Rydberg blockade on a king's graph with vacancies (17 atoms), at detuning Δ = 2

17 atoms sit on a square grid of spacing 1 (dots are empty):
  .  1  2  3  4  5
  6  7  8  .  9 10
  . 11  .  . 12 13
 14  . 15 16  . 17
A radius of 1.6 blockades 32 pairs. No such pair may be doubly excited. In units of half the Rabi frequency, H = −Σ σˣᵢ − Δk on the allowed configurations, where k counts excited atoms and Δ = 2. Bound the lowest energy E₀.

Bounds, including those on Hψ/ψ, ⟨k⟩ and the cliques' levels, are rounded outwards (lower ones down, upper ones up). Widths come from the printed bounds.

Keeping the blockade only inside the cliques {1,6,7}, {2,3,8}, {4,5,9,10}, {11,14}, {12,13,17}, {15,16} enlarges the space, which can only lower the energy. Each clique is then a superatom whose drive grows as √size, with lowest level −(2 + √(4 + 4×4))/2 > −3.237, −(2 + √(4 + 4×3))/2 = −3 and −(2 + √(4 + 4×2))/2 > −2.733, so E₀ ≥ −3.237 − 3×3 − 2×2.733 = −17.703.

Off-diagonal elements are ≤ 0, so E₀ ≥ min Hψ/ψ for any ψ > 0 (Barta). The N(k) configurations with k excitations leave at most F(k) atoms free to be excited. Take ψ = 1ᵏ. Then Hψ/ψ (last column) is lowest for an excited set that leaves the most free:
k | N | such a set | its free atoms | F | −k − 2k − F ≥
0 | 1 | {} | {1…17} | 17 | −17
1 | 17 | {14} | {1…10,12,13,15,16,17} | 15 | −18
2 | 104 | {14,15} | {1…10,12,13,17} | 13 | −19
3 | 286 | {6,14,15} | {2,3,4,5,8,9,10,12,13,17} | 10 | −19
4 | 377 | {2,6,14,15} | {4,5,9,10,12,13,17} | 7 | −19
5 | 230 | {2,6,14,15,17} | {4,5,9,10} | 4 | −19
6 | 52 | {1,3,5,11,13,16} | {} | 0 | −18
So this ψ gives E₀ ≥ −19.00. From above, ψ = 1.5ᵏ weights the rows by N×2.25ᵏ ≈ 1, 38.3, 527, 3258, 9662, 13,263, 6747. The unrounded weights give ⟨k⟩ ≥ 4.666, so E₀ ≤ −(2 + 2/1.5)⟨k⟩ ≤ −15.55.

Now let ψ be any function of k. Barta gives E₀ ≥ −18.78 if every ratio r(k) = ψ(k+1)/ψ(k) has F(k)r(k) ≤ 18.78 − 2k − k/r(k−1). Rounding each down:
  r(0) = 18.78/17 → 1.1047
  r(1) = (18.78 − 2 − 1/1.1047)/15 → 1.05831
  r(2) = (18.78 − 4 − 2/1.05831)/13 → 0.99155
  r(3) = (18.78 − 6 − 3/0.99155)/10 → 0.97544
  r(4) = (18.78 − 8 − 4/0.97544)/7 → 0.95418
  r(5) = (18.78 − 10 − 5/0.95418)/4 → 0.88497
and finally 18.78 − 12 − 6/0.88497 ≈ 0.00011 ≥ 0. This is a tridiagonal eigenproblem with squared off-diagonals (k+1)F(k) = 17, 30, 39, 40, 35, 24. Rayleigh's upper bound replaces F(k) by its mean (k+1)N(k+1)/N(k), giving 17, 2²×104/17 ≈ 24.5, 3²×286/104 ≈ 24.8, 4²×377/286 ≈ 21.1, 5²×230/377 ≈ 15.3, 6²×52/230 ≈ 8.14.

Barta's and Rayleigh's bounds, each optimized separately, with parameters counted after symmetry and widths relative to the 4.3708 that driving provably gains below −12:
  ψ(k), from the two tridiagonal eigenvalues (6 parameters): [−18.7800, −15.5911], 73%
  a factor per excited atom (17 parameters): [−17.6135, −16.2771], 31%
  × a function of k (22 parameters): [−17.4970, −16.2798], 28%
  × a factor per free atom (36 parameters, 0.5 s): [−16.7123, −16.3575], 8.1%
  × pair factors at distance 2 in the blockade graph (60 parameters, 0.8 s): [−16.6435, −16.3586], 6.5%
  eigenvector (all 1067 configurations): [−16.3709, −16.3708]

Elsewhere ψ(k) gives [−3.82, −3.44] at Δ = −4, [−10.90, −8.49] at Δ = 0 and [−121.19, −120.40] at Δ = 20. For large Δ the ends approach −6Δ − 24/Δ and −6Δ − 8.14/Δ.